Onsager's bound for 32 ions in a quartic trap

32 classical point ions move in three dimensions, each of charge q = 1. A pair at distance r has the energy qq′/r, and the trap gives each particle ρ⁴/4, where ρ is its distance from the centre. Enclose the lowest energy E₀.

Bounds are rounded outwards (lower ones down, upper ones up). Gaps come from the printed bounds.

Onsager's idea is to smear each charge over a ball of radius a. By Newton's theorem that can only lower the repulsions, and it adds the self-energy 3q²/(5a). The result is a charged fluid, whose energy is convex in its density, so it can't lie below the fluid's equilibrium.

Averaging over the ball takes ρ² to ρ² + (3/5)a² and ρ⁴ to ρ⁴ + 2a²ρ² + (3/7)a⁴. With a = 0.6 (the best in a scan by steps of 0.01), a ball in the well W = ρ⁴/4 − 0.36ρ²/2 thus has the true trap energy minus 0.024994. In equilibrium Gauss's law puts the charge y = ρ²W′ = ρ⁵ − 0.36ρ³ within ρ, so the fluid runs from ρ = 0.6 to R = 2.03665, where y = 32. Its energy ∫ (y/ρ + W) dy is the rise of 0.694444ρ⁹ − 0.578571ρ⁷ + 0.11664ρ⁵ between them, which is 338.671 with the unrounded edges and coefficients. Correcting 32 trap energies, and removing 32 self-energies of 1.0000, gives E₀ ≥ 307.47. These other radii do worse:
a | coefficient of ρ²/2 | inner edge | outer edge | self-energy | lower bound
0.3 | −0.09 | 0.3 | 2.009 | 2 | 287.4
0.4 | −0.16 | 0.4 | 2.016 | 1.5 | 300.3
0.5 | −0.25 | 0.5 | 2.025 | 1.2 | 305.9
0.7 | −0.49 | 0.7 | 2.05 | 0.8571 | 306.4
0.8 | −0.64 | 0.8 | 2.066 | 0.75 | 303.4
1 | −1 | 1 | 2.105 | 0.6 | 293.3

The best of 300 numerical descents gives 307.47 ≤ E₀ ≤ 309.09. Its particles lie at these ρ:
fluid | crystal | 2a | median distance to the nearest particle
0.60–2.04 | 32 at 1.67 | 1.20 | 1.07

Overlapping balls account for 1.4% of the gap (uncertified, from unrounded values): 90 pairs within 1.20, the closest at 1.07. The rest is the smeared crystal's energy above the fluid's. Relative to the correlation energy, 46.47, by which the crystal undercuts the 355.56 of a fluid in the true trap, the gap is 3.5%.